Ising network of six spins with a mode that stretches one bond and shortens another

With Pauli matrices X, Y, Z, and no cut-off on the quanta, whose energy is the unit,
H = h + a†a + gV(a + a†), g = 0.6,
h = 0.5(X₁ + X₂ + X₃ + X₄ + X₅ + X₆) + 0.5(Z₁Z₂ + Z₁Z₄ + Z₂Z₃ + Z₂Z₄ + Z₂Z₅ + Z₃Z₄ + Z₃Z₅ + Z₃Z₆ + Z₄Z₅ + Z₅Z₆),
V = −Z₁Z₂ + Z₅Z₆.
Enclose the lowest energy E.

Bounds are rounded outwards (lower ones down, upper ones up). Gaps come from the printed numbers.

h has the lowest level −3.897. With |A|² = A†A, dropping |a + gV|² leaves h − 0.36V² ≥ −4.529, where
V² = 2 − 2Z₁Z₂Z₅Z₆.
The bound ignores the commutators
C = [h, V] = i(Y₁Z₂ + Z₁Y₂ − Y₅Z₆ − Z₅Y₆),
D = [V, C] = −2(X₁ + X₂ + X₅ + X₆),
C†C = 4 + 2(X₁X₂ + X₅X₆) − 2(Y₁Z₂Y₅Z₆ + Y₁Z₂Z₅Y₆ + Z₁Y₂Y₅Z₆ + Z₁Y₂Z₅Y₆).

Eigenstates have ⟨[H, Va]⟩ = ⟨(C − V)a − gV²⟩ = 0. Adding cg times this and its adjoint turns the square into |a + g(1 − c)V − gcC|², and leaves h − g²[(1 + c²)V² − c(1 − c)D + c²C†C]. Its lowest level, a lower bound on E for any c, is at least −4.290 at c = 0.15, −4.261 at 0.2, −4.258 at 0.25, −4.280 at 0.3 and −4.404 at 0.4 (near the best of eleven values tried, 20 ms in all). For c = 0.25 the operator is
h − 0.3825V² + 0.0675D − 0.0225C†C = −0.855 + 0.365(X₁ + X₂ + X₅ + X₆) + 0.5(X₃ + X₄) − 0.045(X₁X₂ + X₅X₆) + 0.5(Z₁Z₂ + Z₁Z₄ + Z₂Z₃ + Z₂Z₄ + Z₂Z₅ + Z₃Z₄ + Z₃Z₅ + Z₃Z₆ + Z₄Z₅ + Z₅Z₆) + 0.045(Y₁Z₂Y₅Z₆ + Y₁Z₂Z₅Y₆ + Z₁Y₂Y₅Z₆ + Z₁Y₂Z₅Y₆) + 0.765Z₁Z₂Z₅Z₆.

The adiabatic bound works with the coordinate q = (a + a†)/2 instead. The zero-point energy of an oscillator of frequency κ gives a†a ≥ (1 − κ²)q² − (1 − κ)/2, and what is left can be minimized at each q. The lowest level of h + 1.2qV is concave in q, so it lies above its chords, and its slope is at most 2.4 in size. At q = 0, ±0.2, …, ±1.4 it is at least −3.897, −3.929, −4.029, −4.21, −4.472, −4.801, −5.174, −5.577. With κ = 0.35 the worst piece is −2.936 − 1.865q + 0.8775q² − 0.325, at q ≈ 1.063, so E ≥ −4.252. A finer and wider grid gives −4.247 at κ = 0.3, and a coherent state at q = 0 gives E ≤ −3.896.

Ritz gives −4.040 with 1 quantum, −4.090 with 2, −4.1166 with 4 and −4.1190267 with 8. From below, E ≥ x if every 64×64 pivot Fₙ = h + n − x − (n + 1)g²VFₙ₊₁⁻¹V is positive, where a completed square shows Fₙ ≥ n/2 for large n. With that and Ritz at 19 quanta, E is in [−4.1190294, −4.1190293] (0.1 s). Relative to the shift from h's level (≈ 0.222) the gaps are 185% (square), 63% (commutator) and 58% (adiabatic).

uncertified means | h | V² | D | C†C
lowest level at c = 0 | −3.69 | 2.33 | 6.64 | 5.26
at c = 0.25 | −3.71 | 2.25 | 6.36 | 5.14
Ritz state, with ⟨a†a⟩ ≈ 0.25 | −3.58 | 2.03 | 5.51 | 6.84

As g varies, with the lower bounds on the left:
g | square | commutator (c) | adiabatic (κ) | E | coherent state
0.15 | −3.924 | −3.912 (0.2) | −3.912 (0.97) | [−3.906, −3.905] | −3.896
0.3 | −4.016 | −3.960 (0.2) | −3.961 (0.88) | [−3.934, −3.933] | −3.896
0.45 | −4.200 | −4.060 (0.2) | −4.047 (0.7) | [−3.992, −3.991] | −3.896
0.6 | −4.529 | −4.258 (0.25) | −4.247 (0.3) | [−4.120, −4.119] | −3.896
0.9 | −5.811 | −5.405 (0.15) | −5.724 (0.1) | [−5.270, −5.269] | −5.241
1.2 | −8.019 | −7.765 (0.1) | −8.154 (0.05) | [−7.670, −7.669] | −7.663